Temple and Schur bounds for Mn₃ as a triangle

Sites 1, 2 are Mn³⁺ (s = 2); site 3 is Mn⁴⁺ (s = 3/2). H = Σ J Sᵢ·Sⱼ over 3 bonds (model values, cm⁻¹):
J = 20 on 2–3
J = 16 on 1–3
J = 9 on 1–2
Bound E(S), the lowest energy of total spin S, and find the ground state's spin.

Bounds are rounded outwards (lower ones down, upper ones up), and the terms of Schur's sum are rounded up. Errors and differences come from the printed numbers.

With S(…) summing spins, H is H₀ = 9 S₁·S₂ + 16 S(1,2)·S₃ plus V = 4 S₂·S₃. If S(1,2) has spin a, H₀ has Kambe's levels ε = −3.5 a(a+1) + 8 S(S+1) − 84. Also 4 S₂·S₃ ≥ −4×(3/2)×(2 + 1) = −18.

By Weyl, a sector's nth level is at least its nth ε − 18; ρ is this bound for n = 2. Its first Kambe state has ⟨H⟩ = η ≥ E, where each bond of V adds J × projection factors × the dot product of the groups it joins. V's squared elements w to other states follow from 6j symbols, and only nonzero ones are listed. Temple gives E ≥ η − Σw/(ρ − η) if η < ρ. The Schur complement gives E ≥ L if L < ρ and Σ w/(ε − 18 − L) ≤ η − L.

S = 3/2, 4 multiplets: a = 3 at ε = −96, 2 at −75, 1 at −61, 0 at −54.
  η = −96 + 4×(1/2)×(−6) = −108, and ρ = −93.
  To a = 2 at −75: w = 4²×9/5 = 28.8
  Temple: E ≥ −108 − 28.8/15 ≥ −109.92.
  Schur: L = −109.73 works, as 28.8/16.73 ≤ 1.722 ≤ 1.73.

S = 1/2, 2 multiplets: a = 2 at ε = −99, 1 at −85.
  η = −99 + 4×(1/2)×(−9/2) = −108, and ρ = −103.
  To a = 1 at −85: w = 4²×21/16 = 21
  Temple: E ≥ −108 − 21/5 ≥ −112.20.
  Schur: L = −110.73 works, as 21/7.73 ≤ 2.717 ≤ 2.73.

Diagonalization certifies −109.0846 ≤ E(3/2) ≤ −109.0845. Errors from that upper end, relative to η − E ≈ −108 + 109.0845 = 1.0845, with Schur and Ritz keeping the lowest Kambe states exactly:
  Weyl: ≥ −114 (453%)
  Temple: ≥ −109.92 (77%)
  1 state: ≥ −109.73 (60%), ≤ −108 (100%)
  2 states: ≥ −109.113 (2.6%), ≤ −109.027 (5.3%)
  3 states: ≥ −109.0861 (0.15%), ≤ −109.0817 (0.26%)
Second-order perturbation theory, −108 − 28.8/21 ≈ −109.37, is too low by 26% of η − E.

For other spins Weyl gives E(5/2) ≥ −102 from a = 4, E(7/2) ≥ −46 from a = 4, E(9/2) ≥ 26 from a = 4, and no less for the rest. That leaves S = 1/2 and 3/2 open. With every sector diagonalized, E(1/2) ≤ −109.099 and any other spin has E ≥ −109.0846, so 1/2 is lowest, by at least 0.0144 cm⁻¹.